Lower bounds from smaller clusters, for charges (+3, −1, −2, −1) of masses (10, 5, 1.5, 1)

Four point charges move in continuous three-dimensional space, with H = Σ pᵢ²/2mᵢ + Σᵢ<ⱼ qᵢqⱼ/rᵢⱼ and ħ = 1. Particles 1 to 4 have charges +3, −1, −2, −1 and masses 10, 5, 1.5, 1. E is the bottom of the spectrum, at zero total momentum. Labels such as 12 name groups of particles. Bound E by splitting H.

Bounds are rounded outwards (lower ones down, upper ones up). Gaps, and percentages of them, come from the printed numbers.

If H is split into pieces, E is at least the sum of their ground energies. An attraction −g/r with kinetic energy νk²/2, where the momentum k is conjugate to the separation, has the ground energy −g²/(2ν). An isolated pair has ν = 1/mᵢ + 1/mⱼ:
attracting pairs | g | ν | energy alone
12 | 3 | 0.3 | −15
13 | 6 | 23/30 | −23.48
14 | 3 | 1.1 | −45/11

Drop the repulsions (23, 24, 34) and divide each particle's kinetic energy equally among its attractions. Rounded down, the pairs get ν₁₂ = 7/30; ν₁₃ = 0.7; ν₁₄ = 31/30, so E ≥ −½[9/(7/30) + 36/0.7 + 9/(31/30)] ≥ −49.355. Better, particle 1 gives all to 12. Then ν₁₂ = 0.3; ν₁₃ = 2/3; ν₁₄ = 1, and E ≥ −½[9/0.3 + 36/(2/3) + 9/1] = −46.500.

At zero total momentum p₁ can be eliminated, and any combination Σcₙpₙ with cⱼ − cᵢ = 1 (and c₁ = 0) is conjugate to the separation of i and j. A semidefinite program picks
k₁₂ = p₂ + 0.13p₃ + 0.25p₄, ν₁₂ = 0.293
k₁₃ = 0.08p₂ + p₃ + 0.1p₄, ν₁₃ = 0.757
k₁₄ = 0.02p₂ + 0.01p₃ + p₄, ν₁₄ = 1.068
To three decimals, Σνk² is 0.298p₂² + 0.762p₃² + 1.094p₄² + 0.198p₂·p₃ + 0.201p₂·p₄ + 0.192p₃·p₄, and twice the kinetic energy is 0.3p₂² + 0.767p₃² + 1.1p₄² + 0.2p₂·p₃ + 0.2p₂·p₄ + 0.2p₃·p₄. Unrounded, the latter minus the former is positive semidefinite. So E ≥ −½[9/0.293 + 36/0.757 + 9/1.068] ≥ −43.350.

A triple can also keep part of a repulsion. Each takes a positive part of the kinetic form, which fixes its three ν (rounded here, with their shares of the isolated values; the rest of each is spent in triples that lack that pair). Its energy is at least inf (hφ)/φ for its Hamiltonian h and any φ > 0 (Barta). Here log φ is a polynomial of 255 terms in compactified distances, and Bernstein expansions verify the infimum. With optimized shares:
123: potential −2.73/r₁₂ − 5.16/r₁₃ + 2/r₂₃, with ν₁₂ = 0.2686 (90%), ν₁₃ = 0.6465 (84%), ν₂₃ = 0.7197 (83%). Its pair 13 alone would have −20.59, and the triple is above −24.6701.
124: potential −0.27/r₁₂ − 0.9/r₁₄ + 1/r₂₄, with ν₁₂ = 0.03134 (10%), ν₁₄ = 0.34826 (32%), ν₂₄ = 0.18851 (16%). Its pair 12 alone would have −1.163, and the triple is above −1.1895.
134: potential −0.84/r₁₃ − 2.1/r₁₄ + 2/r₃₄, with ν₁₃ = 0.1201 (16%), ν₁₄ = 0.7508 (68%), ν₃₄ = 0.7235 (43%). Its pair 13 alone would have −2.938, and the triple is above −2.9645.
So E ≥ −24.6701 − 1.1895 − 2.9645 ≥ −28.825.

From above, 200 correlated Gaussians give E ≤ −28.655, in ball arithmetic. Relative to that energy:
pieces | E ≥ | gap | seconds
pairs, equal shares | −49.355 | 72% | –
pairs, tuned shares | −46.500 | 62% | –
pairs, mixed momenta | −43.350 | 51% | 0.04
triples | −28.825 | 0.59% | 66
Thus −28.825 ≤ E ≤ −28.655, from the row for triples. Triples close 99% of the gap that pairs leave.

The rest is uncertified. The triples' own trial energies add up to −28.711, so up to about 67% of their gap comes from bounding them, and the rest from the splitting. With the repulsions dropped, the best triples would give about −43.0. In the Gaussian state the repulsion is 8.74 (23), 0.0221 (24) and 0.0442 (34), or 60% of the pairs' gap of 14.695. Each triple's mean in that state exceeds its bound. The last column is the loss, relative to |E|, of the best splitting without that triple and its copies.
triple | mean | excess, over all copies | loss without it
123 | −24.6083 | 0.0618 | 36%
124 | −1.1415 | 0.0480 | 2.0%
134 | −2.9059 | 0.0586 | 6.9%

The relaxations' optimal ⟨1/r⟩, beside the Gaussian state's:
pairs | coupling | pairs' optimum | triples' optimum | Gaussians
12 | −3 | 10.2 | 8.3 | 8.36
13 | −6 | 7.93 | 6.8 | 6.83
14 | −3 | 2.81 | 0.054 | 0.0221
23 | +2 | dropped | 4.3 | 4.37
24 | +1 | dropped | not resolved | 0.0221
34 | +2 | dropped | not resolved | 0.0221